Building a superpotential for a power plus a logarithm, one function at a time

In the continuum in three dimensions, H = −∇² + V(r) (ħ = 1, mass ½), with V(r) = r² + 15 ln r. Bound the lowest level E with ℓ = 0 and with ℓ = 1 by factorizing H. Errors are relative to the kinetic energy.

Bounds are rounded outwards (lower ones down, upper ones up). Errors come from the printed numbers, unless stated otherwise.

For ℓ = 0 and any φ(r), let A = d/dr − 1/r + φ. On reduced radial functions H = A†A + L, where L = V + φ′ + 2φ/r − φ², so E ≥ inf L (Barta), as A†A ≥ 0. If the solution of Au = 0 has a finite norm and energy, it gives the upper bound ⟨L⟩. Maximizing inf L is a convex problem. Of 33 candidate terms, each step adds the one that does best and can be rounded and proved in interval arithmetic, with near ties going to the shorter formula. A few of the others, picked by rank, are compared with it, using unrounded and uncertified optima. The tables give each step's bounds, L at a few radii, and the time to round and prove the lower bound. Errors are measured from the middle of the node count's interval.

1. Alone, √(0.2 + r) leaves an error of 15%. Using a constant instead would make it 2.8 times as large, and using √r instead would make it 3.3 times as large. With φ = 3.3√(0.2 + r), L = −2.178 − 10.89r + r² + 6.6√(0.2 + r)/r + 15 ln r + 1.65/√(0.2 + r) ≥ −5.54, tightest at r ≈ 0.29. Here u = r exp(−2.2(0.2 + r)^(3/2)).
2. Adding r/√(0.25 + r²) removes 84% of the error. That gain would be 49% as large with e^(−10r), 11% with a constant and under 1% with 1/r. With φ = 2√(0.2 + r) + 1.68r/√(0.25 + r²), L = −0.8 − 4r + r² + 4√(0.2 + r)/r + 15 ln r − 6.72r√(0.2 + r)/√(0.25 + r²) + 1/√(0.2 + r) + 5.04/√(0.25 + r²) − 2.8224r²/(0.25 + r²) − 1.68r²/(0.25 + r²)^(3/2) ≥ −4.53, tightest at r ≈ 0.20 and 0.58. Here u = r exp(−4(0.2 + r)^(3/2)/3 − 1.68√(0.25 + r²)).
3. Adding e^(−5r) removes 56% of the error. That gain would be 87% as large with 1/(0.1 + r), 26% with a constant and under 1% with 1/r. With φ = 2.9√(0.2 + r) + 0.69r/√(0.25 + r²) − 0.63e^(−5r), φ′ = 1.45/√(0.2 + r) + 1.38/(1 + 4r²)^(3/2) + 3.15e^(−5r) and L ≥ −4.419, tightest at r ≈ 0.19 and 0.58.
4. Adding r e^(−100r²) removes 42% of the error. That gain would be 73% as large with r e^(−10r). With φ = 2.91√(0.2 + r) + 0.67r/√(0.25 + r²) − 0.69e^(−5r) − 1.07r e^(−100r²), φ′ = 1.455/√(0.2 + r) + 1.34/(1 + 4r²)^(3/2) + 3.45e^(−5r) + (214r² − 1.07)e^(−100r²) and L ≥ −4.383, tightest at r ≈ 0.10, 0.24 and 0.57.

A validated node count gives −4.333155 < E < −4.333154, with a kinetic energy near 7.81.
step | lower | error | upper | error | L(0.07) | L(0.25) | L(0.46) | L(0.75) | L(1) | time
1 | −5.54 | 15% | −4.297 | 0.46% | 9.34 | −5.46 | −4.94 | −3.83 | −3.33 | 10 ms
2 | −4.53 | 2.5% | −4.3284 | 0.061% | 0.03 | −4.47 | −4.49 | −4.43 | −4.04 | 50 ms
3 | −4.419 | 1.1% | −4.3318 | 0.017% | −1.773 | −4.392 | −4.403 | −4.391 | −4.314 | 50 ms
4 | −4.383 | 0.64% | −4.33278 | 0.0048% | −3.862 | −4.381 | −4.370 | −4.351 | −4.270 | 0.1 s

Refitting without one term multiplies the final unrounded error by 6.0 (√(0.2 + r)), 16 (r/√(0.25 + r²)), 2.8 (e^(−5r)) and 1.7 (r e^(−100r²)). At step 4 the dual optimum (uncertified), the lowest-energy distribution that these terms can't rule out, puts probabilities 0.044, 0.253, 0.688 and 0.015 at r ≈ 0.102, 0.232, 0.577 and 2.45. Its ⟨r⟩ ≈ 0.497 and ⟨V⟩ ≈ −12.2 compare with the true 0.497 and −12.1.

For ℓ = 1, L = V + φ′ + 4φ/r − φ².

1. Alone, √(0.2 + r) leaves an error of 3.8%. Using √r instead would make it 1.7 times as large, and using a constant instead would make it 6.0 times as large. With φ = 2.9√(0.2 + r), L = −1.682 − 8.41r + r² + 11.6√(0.2 + r)/r + 15 ln r + 1.45/√(0.2 + r) ≥ 4.81, tightest at r ≈ 0.72. Here u = r² exp(−29(0.2 + r)^(3/2)/15).
2. Adding r e^(−5r) removes 85% of the error. That gain would be 96% as large with r/√(1 + r²). With φ = 2.91√(0.2 + r) − 3.88r e^(−5r), L = −1.69362 − 8.4681r + r² + 11.64√(0.2 + r)/r + 15 ln r + 1.455/√(0.2 + r) + 22.5816r√(0.2 + r)e^(−5r) − 19.4e^(−5r) + 19.4r e^(−5r) − 15.0544r²e^(−10r) ≥ 5.08, tightest at r ≈ 0.41 and 0.92. Here u = r² exp(−1.94(0.2 + r)^(3/2) − 0.1552e^(−5r) − 0.776r e^(−5r)).
3. Adding r e^(−25r²) removes 42% of the error. That gain would be 91% as large with 1/(0.2 + r). With φ = 2.907√(0.2 + r) − 4.2r e^(−5r) − 1.3r e^(−25r²), φ′ = 1.4535/√(0.2 + r) + (21r − 4.2)e^(−5r) + (65r² − 1.3)e^(−25r²) and L ≥ 5.1, tightest at r ≈ 0.47 and 0.93.

A validated node count gives 5.127478 < E < 5.127479, with a kinetic energy near 8.28.
step | lower | error | upper | error | L(0.2) | L(0.51) | L(0.8) | L(1.1) | L(2) | time
1 | 4.81 | 3.8% | 5.144 | 0.20% | 11.51 | 5.08 | 4.83 | 5.00 | 5.48 | 10 ms
2 | 5.08 | 0.57% | 5.12842 | 0.011% | 6.880 | 5.097 | 5.086 | 5.096 | 5.385 | 30 ms
3 | 5.1 | 0.33% | 5.12773 | 0.0030% | 5.296 | 5.105 | 5.108 | 5.115 | 5.414 | 60 ms

At step 3 the dual optimum (uncertified), the lowest-energy distribution that these terms can't rule out, puts probabilities 0.029, 0.213 and 0.758 at r ≈ 0.248, 0.467 and 0.936. Its ⟨r⟩ ≈ 0.816 and ⟨V⟩ ≈ −3.08 compare with the true 0.828 and −3.15.

These factorizations alone put the excitation energy between 9.432 and 9.511.